Two-electron density-matrix bounds for chlorine monoxide (ClO), (13e, 8o)

The bond length is set to 1.59 Å. H is the Coulomb Hamiltonian of 13 electrons in the 8 natural orbitals of a ²B₂ CASSCF/cc-pVDZ solution, with 6 inner orbitals (4 a₁, 1 b₁, 1 b₂) kept full. This finite model is defined by its integrals in double precision, and its lower bounds say nothing about the continuum.

Orbitals (C2v labels; main atomic weights):
1 (b₁): π; Cl 3p 73%, O 2p 27%
2 (a₁): mainly s (σ); Cl 3s 76%, O 2s 22%
3 (b₁): π*; O 2p 72%, Cl 3p 27%
4 (a₁): mainly s (σ); O 2s 72%, Cl 3s 18%
5 (b₂): π; Cl 3p 83%, O 2p 17%
6 (a₁): σ; O 2p 54%, Cl 3p 44%
7 (b₂): π*; O 2p 82%, Cl 3p 18%
8 (a₁): σ*; Cl 3p 47%, O 2p 38%

The determinant Φ with occupations |22222210⟩ and unpaired spins up lies at −534.2460 hartree. E is H's lowest doublet eigenvalue, in millihartree (mEh) from there, and −E will be called the correlation energy. How closely does each positivity condition bound E, and what does it forbid?

Energy bounds are rounded outwards (lower ones down, upper ones up). The gaps and percentages that follow come from the printed numbers, and are rounded up where marked ≤ and down where marked ≥.

⟨H⟩ is linear in the one- and two-electron density matrices (the moments), so its minimum under conditions that every state obeys is a lower bound, here certified in interval arithmetic. The minimizing moments are called the optimum. With annihilators a, occupations n = a†a and their total N, ⟨B†B⟩ ≥ 0 for any linear combination B of monomials aa (D), a†a† (Q) or a†a (G). For aaa (T1) or a†aa (T2), the three-electron terms cancel in ⟨B†B + BB†⟩ ≥ 0. With S_z = S = 1/2, the sum rules are ⟨X(N↑ − 7)⟩ = ⟨X(N↓ − 6)⟩ = ⟨XS₊⟩ = 0 for X = 1 or a†a. They fix 21 ↑↑, 42 ↑↓ and 15 ↓↓ electron pairs, and 0, 2 and 1 hole pairs. The 876 distinct moments fill blocks of these sizes.
operators | A₁ | A₂ | B₁ | B₂
D, Q, ΔS_z = 0 | 24 | 8 | 16 | 16
D, Q, ΔS_z = ±1 | 8 | 4 | 8 | 8
G, ΔS_z = 0 | 48 | 16 | 32 | 32
G, ΔS_z = ±1 | 24 | 8 | 16 | 16
T1, ΔS_z = ±1/2 | 64 | 48 | 56 | 56
T1, ΔS_z = ±3/2 | 12 | 16 | 14 | 14
T2, ΔS_z = ±1/2 | 224 | 144 | 184 | 184
T2, ΔS_z = ±3/2 | 64 | 48 | 56 | 56

H couples Φ by V = 152 mEh to a function with occupations |22221121⟩ that lies Δ = 1068 above it, so those two alone reach about Δ/2 − √(V² + Δ²/4) = −21. Full CI (42 ²B₂ functions) gives a state Ψ with the leading weights |22222210⟩ 0.963, |22221121⟩ 0.016, |22222012⟩ 0.016, |22222111⟩ 0.0014, |22202212⟩ 0.00072, |22022212⟩ 0.00055 and occupations 2.000, 1.999, 1.999, 1.998, 1.982, 1.949, 1.017, 0.056. Ψ proves E ≤ −49.0440 and is numerically exact, so a lower bound's gap to that is its own slack. Among cheaper upper bounds, CISD (29 functions) gives −47.88, with excitations counted by orbital occupations.

In the ladder, Pauli caps each spin orbital at one electron. An eigenvalue is the least value of a condition's mean square over B with coefficients of norm 1, and the last column has those below −10⁻⁵ of the next two conditions, at each optimum.
conditions | E ≥ | gap | gap over −E | seconds | eigenvalues
D | −17658 | 17608.956 | 35904% | 0.7 | Q −5.3, G −35
D+Pauli | −12534 | 12484.956 | 25457% | 0.6 | Q −1.0, G −10
DQ | −114.9 | 65.856 | 134% | 1.0 | G −0.17, T1 −0.17
DG | −82.9 | 33.856 | 69% | 1.2 | Q −0.089, T1 −0.020
DQG | −50.150 | 1.106 | 2.3% | 1.7 | T1 −0.0020, T2 −0.0027
DQG+T1 | −49.912 | 0.868 | 1.8% | 3.1 | T2 −0.0016
DQG+T2 | −49.0441 | 0.0001 | ≤ 0.00021% | 15 | –
DQG+T1+T2 | −49.0441 | 0.0001 | ≤ 0.00021% | 14 | –

D alone lets orbital 4 [mainly s (σ)] hold 6.06 electrons, and Pauli closes 29% of the D gap.

The D+Pauli optimum violates Q, for example on orbitals 1, 5 [π]. For B = a†₁↑a†₅↑, B†B = (1−n₁↑)(1−n₅↑) = 1 − n₁↑ − n₅↑ + n₁↑n₅↑ has the rounded mean 0.000 in Ψ, but −0.825 in that optimum. In all, Q closes 99.5% of the D+Pauli gap. Imposing this inequality alone gives E ≥ −12503, or 0.2% of the gain from Q. All of Q on these 2 orbitals gives E ≥ −12423, or 0.9% of that gain.

The DQ optimum violates G, for example on orbitals 5 [π], 6 [σ], 7 [π*] and 8 [σ*]. Take B₁ = a†₈↑a₆↑, B₂ = a†₇↓a₅↓ and B₃ = a†₆↓a₈↓.
rounded mean of | Ψ | DQ
B₁†B₁ = n₆↑(1−n₈↑) = n₆↑ − n₆↑n₈↑ | 0.970 | 0.921
B₂†B₂ = n₅↓(1−n₇↓) = n₅↓ − n₅↓n₇↓ | 0.981 | 0.892
B₃†B₃ = (1−n₆↓)n₈↓ = n₈↓ − n₆↓n₈↓ | 0.024 | 0.075
B₁†B₂ = a†₆↑a₈↑a†₇↓a₅↓ = −a†₆↑a†₇↓a₈↑a₅↓ | 0.011 | 0.004
B₁†B₃ = a†₆↑a₈↑a†₆↓a₈↓ = a†₆↑a†₆↓a₈↓a₈↑ | −0.124 | −0.260
B₂†B₃ = a†₅↓a₇↓a†₆↓a₈↓ = a†₅↓a†₆↓a₈↓a₇↓ | −0.081 | −0.257
For B = B₁ + B₂ + 3B₃, the last column gives ⟨B†B⟩ = 0.921 + 0.892 + 9×0.075 + 2×0.004 − 6×0.260 − 6×0.257 = −0.606, against 0.959 in Ψ. In all, G closes 98% of the DQ gap. Imposing this 3×3 block alone gives E ≥ −109.9, or 7.7% of the gain from G. All of G on these 4 orbitals gives E ≥ −109.4, or 8.5% of that gain.

The DG optimum violates Q, for example on orbitals 1 [π], 3 [π*], 5 [π] and 7 [π*]. Take B₁ = a†₃↓a†₇↓ and B₂ = a†₁↓a†₅↓.
rounded mean of | Ψ | DG
B₁†B₁ = (1−n₃↓)(1−n₇↓) = 1 − n₃↓ − n₇↓ + n₃↓n₇↓ | 0.001 | 0.054
B₂†B₂ = (1−n₁↓)(1−n₅↓) = 1 − n₁↓ − n₅↓ + n₁↓n₅↓ | 0.000 | 0.010
B₁†B₂ = a₇↓a₃↓a†₁↓a†₅↓ = a†₁↓a†₅↓a₇↓a₃↓ | 0.000 | 0.068
In the last column the cross term's size exceeds the Cauchy–Schwarz limit √(0.054×0.010) = 0.023. For B = B₁ − B₂, ⟨B†B⟩ = 0.054 + 0.010 − 2×0.068 = −0.072, against 0.001 in Ψ. In all, Q closes 97% of the DG gap. Imposing this 2×2 block alone gives E ≥ −81.9, or 3.1% of the gain from Q. All of Q on these 4 orbitals gives E ≥ −69.4, or 41% of that gain.

The DQG optimum violates T1, for example on orbitals 3 [π*], 4 [mainly s (σ)], 5 [π], 6 [σ] and 8 [σ*]. Take B₁ = a₅↓a₄↓a₄↑, B₂ = a₅↓a₃↓a₃↑, B₃ = a₆↓a₆↑a₅↓ and B₄ = a₈↓a₈↑a₅↓ (braces are anticommutators).
rounded mean of | Ψ | DQG
{B₁†, B₁} = n₄↑n₄↓n₅↓ + (1−n₄↑)(1−n₄↓)(1−n₅↓) = 1 − n₄↑ − n₄↓ − n₅↓ + n₄↑n₄↓ + n₄↑n₅↓ + n₄↓n₅↓ | 0.98148 | 0.97947
{B₂†, B₂} = n₃↑n₃↓n₅↓ + (1−n₃↑)(1−n₃↓)(1−n₅↓) | 0.98212 | 0.97082
{B₃†, B₃} = n₅↓n₆↑n₆↓ + (1−n₅↓)(1−n₆↑)(1−n₆↓) | 0.96554 | 0.96359
{B₄†, B₄} = n₅↓n₈↑n₈↓ + (1−n₅↓)(1−n₈↑)(1−n₈↓) | 0.01783 | 0.01792
{B₁†, B₂} = [n₅↓ + (1−n₅↓)]a†₄↑a†₄↓a₃↓a₃↑ = a†₄↑a†₄↓a₃↓a₃↑ | 0.00065 | 0.00078
{B₁†, B₃} = [n₅↓ + (1−n₅↓)]a†₄↑a†₄↓a₆↓a₆↑ = a†₄↑a†₄↓a₆↓a₆↑ | 0.00326 | 0.00353
{B₁†, B₄} = [n₅↓ + (1−n₅↓)]a†₄↑a†₄↓a₈↓a₈↑ = a†₄↑a†₄↓a₈↓a₈↑ | −0.02629 | −0.02726
{B₂†, B₃} = [n₅↓ + (1−n₅↓)]a†₃↑a†₃↓a₆↓a₆↑ = a†₃↑a†₃↓a₆↓a₆↑ | 0.00288 | 0.00347
{B₂†, B₄} = [n₅↓ + (1−n₅↓)]a†₃↑a†₃↓a₈↓a₈↑ = a†₃↑a†₃↓a₈↓a₈↑ | −0.02303 | −0.02683
{B₃†, B₄} = [n₅↓ + (1−n₅↓)]a†₆↑a†₆↓a₈↓a₈↑ = a†₆↑a†₆↓a₈↓a₈↑ | −0.12419 | −0.12672
For B = B₁ + B₂ + 4B₃ + 30B₄, the last column gives ⟨B†B + BB†⟩ = 0.97947 + 0.97082 + 16×0.96359 + 900×0.01792 + 2×0.00078 + 8×0.00353 − 60×0.02726 + 8×0.00347 − 60×0.02683 − 240×0.12672 = −0.10491, against 0.74486 in Ψ. In all, T1 closes 22% of the DQG gap. Imposing this 4×4 block alone gives E ≥ −50.148, or 0.8% of the gain from T1. All of T1 on these 5 orbitals gives E ≥ −50.126, or 10% of that gain.

The DQG optimum violates T2, for example on orbitals 5 [π], 6 [σ] and 8 [σ*]. Take B₁ = a†₈↑a₆↓a₅↓ and B₂ = a†₆↑a₈↓a₅↓.
rounded mean of | Ψ | DQG
{B₁†, B₁} = n₅↓n₆↓(1−n₈↑) + (1−n₅↓)(1−n₆↓)n₈↑ = n₈↑ + n₅↓n₆↓ − n₅↓n₈↑ − n₆↓n₈↑ | 0.9634 | 0.9614
{B₂†, B₂} = n₅↓(1−n₆↑)n₈↓ + (1−n₅↓)n₆↑(1−n₈↓) | 0.0161 | 0.0162
{B₁†, B₂} = −[n₅↓ + (1−n₅↓)]a†₆↑a†₆↓a₈↓a₈↑ = −a†₆↑a†₆↓a₈↓a₈↑ | 0.1242 | 0.1267
In the last column the cross term's size exceeds the Cauchy–Schwarz limit √(0.9614×0.0162) = 0.1248. For B = B₁ − 7B₂, ⟨B†B + BB†⟩ = 0.9614 + 49×0.0162 − 14×0.1267 = −0.0186, against 0.0135 in Ψ. In all, T2 closes 99.99% of the DQG gap. Imposing this 2×2 block alone gives E ≥ −50.130, or 1.8% of the gain from T2. All of T2 on these 3 orbitals gives E ≥ −50.071, or 7.1% of that gain.

The DQG+T1 optimum violates T2, for example on orbitals 6 [σ], 7 [π*] and 8 [σ*]. Take B₁ = a†₇↑a₈↓a₇↓ and B₂ = a†₈↑a₈↓a₆↓.
rounded mean of | Ψ | DQG+T1
{B₁†, B₁} = (1−n₇↑)n₇↓n₈↓ + n₇↑(1−n₇↓)(1−n₈↓) = n₇↑ − n₇↑n₇↓ − n₇↑n₈↓ + n₇↓n₈↓ | 0.9631 | 0.9430
{B₂†, B₂} = n₆↓(1−n₈↑)n₈↓ + (1−n₆↓)n₈↑(1−n₈↓) | 0.0013 | 0.0004
{B₁†, B₂} = −[n₈↓ + (1−n₈↓)]a†₇↓a†₈↑a₇↑a₆↓ = −a†₇↓a†₈↑a₇↑a₆↓ | 0.0298 | 0.0290
In the last column the cross term's size exceeds the Cauchy–Schwarz limit √(0.9430×0.0004) = 0.0194. For B = B₁ − 22B₂, ⟨B†B + BB†⟩ = 0.9430 + 484×0.0004 − 44×0.0290 = −0.1394, against 0.2811 in Ψ. In all, T2 closes 99.99% of the DQG+T1 gap. Imposing this 2×2 block alone gives E ≥ −49.896, or 1.8% of the gain from T2. All of T2 on these 3 orbitals gives E ≥ −49.895, or 2.0% of that gain.

The optima's moments, here and above, are uncertified. In this selection, n with no arrow counts both spins, and S is an orbital's spin.
rounded mean of | Ψ | DQG+T1+T2 | DQG+T1 | DQG | DQ
n₁ | 2.000 | 2.000 | 1.999 | 1.999 | 2.000
n₂ | 1.999 | 1.999 | 1.999 | 1.999 | 2.000
n₃ | 1.999 | 1.999 | 1.979 | 1.989 | 1.994
n₄ | 1.998 | 1.998 | 1.998 | 1.998 | 1.996
n₅ | 1.982 | 1.982 | 1.981 | 1.980 | 1.898
n₆ | 1.949 | 1.949 | 1.947 | 1.947 | 1.850
n₇ | 1.017 | 1.017 | 1.038 | 1.029 | 1.107
n₈ | 0.056 | 0.056 | 0.059 | 0.059 | 0.154
a†₈↑a†₈↓a₆↓a₆↑ | −0.124 | −0.124 | −0.127 | −0.127 | −0.260
a†₈↑a†₈↓a₄↓a₄↑ | −0.026 | −0.026 | −0.027 | −0.027 | −0.027
a†₈↑a†₈↓a₃↓a₃↑ | −0.023 | −0.023 | −0.026 | −0.027 | −0.034
S₆·S₈ | −0.012 | −0.012 | −0.012 | −0.013 | −0.002

So −49.0441 ≤ E ≤ −49.0440. CISD provably holds at least 47.88/50.150 ≥ 95.4% of the correlation energy by DQG, and 47.88/49.0441 ≥ 97.6% by DQG+T1+T2.